Gap at charge neutrality of a Dirac cone in a rectangular superlattice with plane group pm

In the infinite plane, H = σ·p + U + mσz with p = −i∇ and

U = 0.2 C₁ − 0.2 C₂
m = 0.1 − 0.1 C₃
C₁ = cos x
C₂ = sin y
C₃ = cos x cos y

The coordinates are the phases of the reciprocal basis vectors b₁ and b₂, the second anticlockwise of the first, and energies are in units of ħ|b₁| times the cone's velocity. Reciprocal vectors G = (h, j) have integer entries, and |G|² = h² + 1.5j². Number the bands in order as …, −1, 1, …, continuing from the bare cones. Bound Δ = min E₁(k) − max E₋₁(k). Γ is the point k = 0.

Bounds, including those on ‖W‖ and |k| below, are rounded outwards (lower ones down, upper ones up). Percentages and bounds on Δ come from the printed numbers.

Subdivision bounds the two entries of W = U + mσz: −0.33 ≤ 0.1 + 0.2 C₁ − 0.2 C₂ − 0.1 C₃ ≤ 0.53 and −0.53 ≤ −0.1 + 0.2 C₁ − 0.2 C₂ + 0.1 C₃ ≤ 0.33. So ‖W‖ ≤ 0.53.

H has no lowest level, so a truncated matrix A gives no bound by itself. In the window |E| < 0.76, and for |k| ≤ 0.791, an omitted wave keeps a margin d = |G| − 0.791 − 0.53 − 0.76. If every d is positive, the omitted block of H − E has an inverse between ±1/d, even while W is being switched on. So by the Schur complement, with N states kept, bands −1 and 1 lie between levels N/2 and N/2 + 1 of A − R and the same levels of A + R, where R = Σ W|p⟩⟨p|W/d over the omitted states. A bound counts only if it falls inside the window. Where a coarse search puts the edges:

states | least d | E₋₁ at (0, 0), in A | certified | E₁ at (0, 0), in A | certified
18 | (√4 − 0.791) − 1.29 ≈ −0.08 | −0.0932 | no bound | 0.0932 | no bound
42 | (√9 − 0.791) − 1.29 ≈ 0.92 | −0.09310 | [−0.09310, −0.09309] | 0.09310 | [0.09309, 0.09310]

In A, E₋₁ is too low with 18 states, and E₁ is too high with 18 states. The lattice's symmetries, with the spin turned to match and time reversed for each reflection, leave 1/2 of the zone, a quadrilateral with corners X = (1/2, 0), X′ = (−1/2, 0), S = (1/2, 1/2) and S′ = (−1/2, 1/2).

k | bare cones | E₋₁ | E₁
(0, 0) | 0, 0 | [−0.094, −0.093] | [0.093, 0.094]
X | −0.50, 0.50 | [−0.477, −0.476] | [0.476, 0.477]
(0, 1/2) | −0.61, 0.61 | [−0.576, −0.575] | [0.575, 0.576]
S | −0.79, 0.79 | [−0.660, −0.658] | [0.658, 0.659]

A is affine in k. On a triangle, the top Ritz value of A + R in the centre's states up to band −1 is convex, and so greatest at a corner. Six triangles give E₋₁ ≤ −0.057, as the four worst cells each keep the better bound that the same test gave on a larger cell, from which they were cut:

corners | top Ritz value there | bound kept from a larger cell
(0, 0), X′, (−1/4, 1/8) | −0.031, −0.464, −0.280 | −0.057 on X, X′, (0, 1/4)
(0, 0), (−1/4, 1/8), (0, 1/4) | −0.044, −0.257, −0.268 | −0.057 on X, X′, (0, 1/4)
(0, 1/4), X′, S′ | −0.210, −0.361, −0.611 | –
(1/4, 1/8), (0, 0), (0, 1/4) | −0.258, −0.044, −0.268 | −0.057 on X, X′, (0, 1/4)
X, (0, 0), (1/4, 1/8) | −0.464, −0.031, −0.281 | −0.057 on X, X′, (0, 1/4)
X, S, S′ | −0.188, −0.602, −0.326 | –

For E₁, add to A − R a large multiple of the projector on the centre's states up to band −1. By its rank, the least eigenvalue is still at most the level that bounds E₁. That is concave, and so least at a corner. Six triangles give E₁ ≥ 0.053, as the four worst cells each keep the better bound that the same test gave on a larger cell, from which they were cut:

corners | least eigenvalue there | bound kept from a larger cell
(0, 0), X′, (−1/4, 1/8) | 0.031, 0.464, 0.280 | 0.053 on X, X′, (0, 1/4)
(0, 0), (−1/4, 1/8), (0, 1/4) | 0.044, 0.257, 0.268 | 0.053 on X, X′, (0, 1/4)
(0, 1/4), X′, S′ | 0.209, 0.360, 0.604 | –
(1/4, 1/8), (0, 0), (0, 1/4) | 0.257, 0.044, 0.268 | 0.053 on X, X′, (0, 1/4)
X, (0, 0), (1/4, 1/8) | 0.463, 0.031, 0.280 | 0.053 on X, X′, (0, 1/4)
X, S, S′ | 0.184, 0.586, 0.334 | –

Conversely, E₋₁ ≥ −0.0930975 at Γ and E₁ ≤ 0.0930975 there too, so Δ ≤ 0.1861950. The slack is the distance to that, as a share of its size. Now bisect the worst cell repeatedly, each half keeping its parent's bound if that is better.

triangles | max E₋₁ ≤ | min E₁ ≥ | Δ ≥ | slack | time
6 + 6 | −0.057 | 0.053 | 0.110 | 41% | 66 ms
24 + 24 | −0.084 | 0.084 | 0.168 | 9.8% | 0.3 s
100 + 100 | −0.0930938 | 0.0930938 | 0.1861876 | 0.0040% | 1.3 s

So 0.1861876 ≤ Δ ≤ 0.1861950. Discarding the cells whose bounds rule them out puts the maximum within 0.0023 of Γ and the minimum within 0.0023 of Γ, up to symmetry.